The one-electron bond of charges 0.5 and 0.35, over all distances

In atomic units and in the continuum, h = −∇²/2 − 0.5/r₁ − 0.35/r₂ has the ground-state energy ε when its centres are fixed R apart. Bound E, the least value of ε + 0.175/R.

Final and intermediate bounds are rounded outwards (lower ones down, upper ones up), with their coefficients and those of P rounded in the safe direction. The gap comes from the printed bounds.

1. Local energies at a few distances. Put ξ = (r₁ + r₂)/R, η = (r₂ − r₁)/R, x = (1 − η)/2 and ψ = (ξ + c)^σ·e^(βη − pξ)P(x), with σ = 0.85R/(2p) − 1. Then hψ/ψ + 2p²/R² = (GP/P − f)/(2r₁r₂), where y = 1/(ξ + c),
f = σ[2pc + σ + 1 − 2(p(c² − 1) + cσ)y + (σ − 1)(c² − 1)y²] and GP = x(1 − x)(4(p² − β²)P + 4βP′ − P″) + (1 − 2x)((2β − 0.15R)P − P′).
By Barta's inequality, P > 0 and GP ≥ P·max f prove that h is at least −2p²/R². P comes from the power series, and a polynomial is nonnegative on [0, 1] if its coefficients' running sums are.
R = 1.4, p = 0.55: σ = 1.19/1.1 − 1 ≈ 0.081818, and c = 0.95 gives f ≤ 0.1741 − 0.0039y + 0.0074y² ≤ 0.1741 for 0 < y ≤ 1/1.95. With β = 0.2, P = 1 + 0.015x + 0.178x² + 0.033x³ has GP − 0.1741P = 0.0009 + 0.0002385x + 0.0066802x² + 0.2944347x³ − 0.24399x⁴ − 0.03465x⁵ ≥ 0. So R²ε ≥ −0.605.
R = 1.7, p = 0.654: σ = 1.445/1.308 − 1 ≈ 0.10474, and c = 0.94 gives f ≤ 0.2445 − 0.0046y + 0.0110y² ≤ 0.2451 for 0 < y ≤ 1/1.94. With β = 0.2, P = 1 − 0.101x + 0.247x² + 0.028x³ has GP − 0.2451P = 0.0009 + 0.0001741x + 0.003064036x² + 0.473267872x³ − 0.414959216x⁴ − 0.043424192x⁵ ≥ 0. So R²ε ≥ −0.855432.
R = 2.3, p = 0.843: σ = 1.955/1.686 − 1 ≈ 0.15955, and c = 0.93 gives f ≤ 0.4352 − 0.0110y + 0.0182y² ≤ 0.4352 for 0 < y ≤ 1/1.93. With β = 0.2, P = 1 − 0.381x + 0.412x² − 0.043x³ + 0.051x⁴ has GP − 0.4352P = 0.0008 + 0.0026522x + 0.003602524x² + 0.003927228x³ + 0.05115862x⁴ + 0.083354024x⁵ − 0.136812396x⁶ ≥ 0. So R²ε ≥ −1.421298.
R = 3, p = 1.06: σ = 2.55/2.12 − 1 ≈ 0.20283, and c = 0.9 gives f ≤ 0.631 + 0.008y + 0.031y² ≤ 0.644 for 0 < y ≤ 1/1.9. With β = 0.4, P = 1 − 0.3x + 0.54x² + 0.05x³ + 0.12x⁴ has GP − 0.644P = 0.006 + 0.0026x + 0.03852x² + 0.036996x³ + 0.969064x⁴ − 0.582192x⁵ − 0.462528x⁶ ≥ 0. So R²ε ≥ −2.2472.
R = 4.1, p = 1.37: σ = 3.485/2.74 − 1 ≈ 0.27190, and c = 0.9 gives f ≤ 1.017 + 0.009y + 0.038y² ≤ 1.033 for 0 < y ≤ 1/1.9. With β = 0.4, P = 1 − 0.85x + 1.04x² − 0.27x³ + 0.31x⁴ has GP − 1.033P = 0.002 − 0.0016x + 0.08552x² − 0.000076x³ + 0.320464x⁴ + 1.884508x⁵ − 2.128956x⁶ ≥ 0. So R²ε ≥ −3.7538.
R = 5.5, p = 1.73: σ = 4.675/3.46 − 1 ≈ 0.35116, and c = 0.9 gives f ≤ 1.568 + 0.009y + 0.044y² ≤ 1.585 for 0 < y ≤ 1/1.9. With β = 0.8, P = 1 − 0.81x + 1.07x² − 0.09x³ + 0.46x⁴ + 0.19x⁵ + 0.2x⁶ has GP − 1.585P = 0.0257x + 0.023804x² − 0.043792x³ + 0.051444x⁴ − 0.03852x⁵ + 6.202368x⁶ − 4.055884x⁷ − 1.88232x⁸ ≥ 0. So R²ε ≥ −5.9858.

2. Between them. R²ε is concave, since in units of R the operator R²h is linear in R. So it lies above its chords, and for U = ε + 0.175/R:
R ≤ 1.1: the united atom gives R²ε ≥ −0.36125R², and U ≥ −0.2022.
1.1 to 1.4: R²ε ≥ 0.1785 − 0.5597R, so U ≥ 0.1785/R² − 0.3847/R ≥ −0.2023, with the minimum at R = 1.1.
1.4 to 1.7: R²ε ≥ 0.5637 − 0.8348R, so U ≥ 0.5637/R² − 0.6598/R ≥ −0.1931, with the minimum at R = 1.7.
1.7 to 2.3: R²ε ≥ 0.7480 − 0.9432R, so U ≥ 0.7480/R² − 0.7682/R ≥ −0.1973, with the minimum at R ≈ 1.95.
2.3 to 3: R²ε ≥ 1.2924 − 1.1799R, so U ≥ 1.2924/R² − 1.0049/R ≥ −0.1954, with the minimum at R ≈ 2.57.
3 to 4.1: R²ε ≥ 1.8619 − 1.3697R, so U ≥ 1.8619/R² − 1.1947/R ≥ −0.1917, with the minimum at R ≈ 3.12.
4.1 to 5.5: R²ε ≥ 2.7828 − 1.5943R, so U ≥ 2.7828/R² − 1.4193/R ≥ −0.1807, with the minimum at R = 4.1.
R ≥ 5.5: ε rises with R (Lieb and Simon), so U ≥ −5.9858/5.5² ≥ −0.1979.
The least of these gives E ≥ −0.2023.

3. A trial state at R = 2.2. Take e^(−0.76ξ)Y with Y = 1 + 0.2η + 0.1η². The volume element is (ξ² − η²)dξ dη. So for charges Z₁ and Z₂ and a decay rate w in ξ, ⟨h⟩ = 2⟨w²(ξ² − 1) + (1 − η²)Y′²/Y² − R(Z₁ + Z₂)ξ − R(Z₁ − Z₂)η⟩/(R²⟨ξ² − η²⟩), with separate averages over ξ and η. The weight e^(−1.52ξ) on ξ > 1 gives ⟨ξ⟩ = 63/38 and ⟨ξ²⟩ = 2297/722. Also
Y² = 1 + 0.4η + 0.24η² + 0.04η³ + 0.01η⁴ and (1 − η²)Y′² = 0.04 + 0.08η − 0.08η³ − 0.04η⁴.
The weight Y² has mean 1.082 on |η| < 1, and gives ⟨η⟩ = 212/1623, ⟨η²⟩ = 4019/11361 and ⟨(1 − η²)Y′²/Y²⟩ = 16/541. So
⟨h⟩ ≈ 2(0.76²·2.1814 + 0.029575 − 1.87·1.6579 − 0.33·0.13062)/(2.2²(3.1814 − 0.35375)), and ⟨h⟩ ≤ −0.2709. Hence E ≤ −0.2709 + 0.175/2.2 ≤ −0.1913.

Result: −0.2023 ≤ E ≤ −0.1913. The gap is 16.6% of the trial state's bond energy, 0.0663. Numerical separation gives −0.1915 (uncertified), 0.0108 above the lower bound and 0.0002 below the upper. Against the separated limit −0.125, the bond is worth between 0.0663 and 0.0773. The weakest stretch starts at R = 1.1.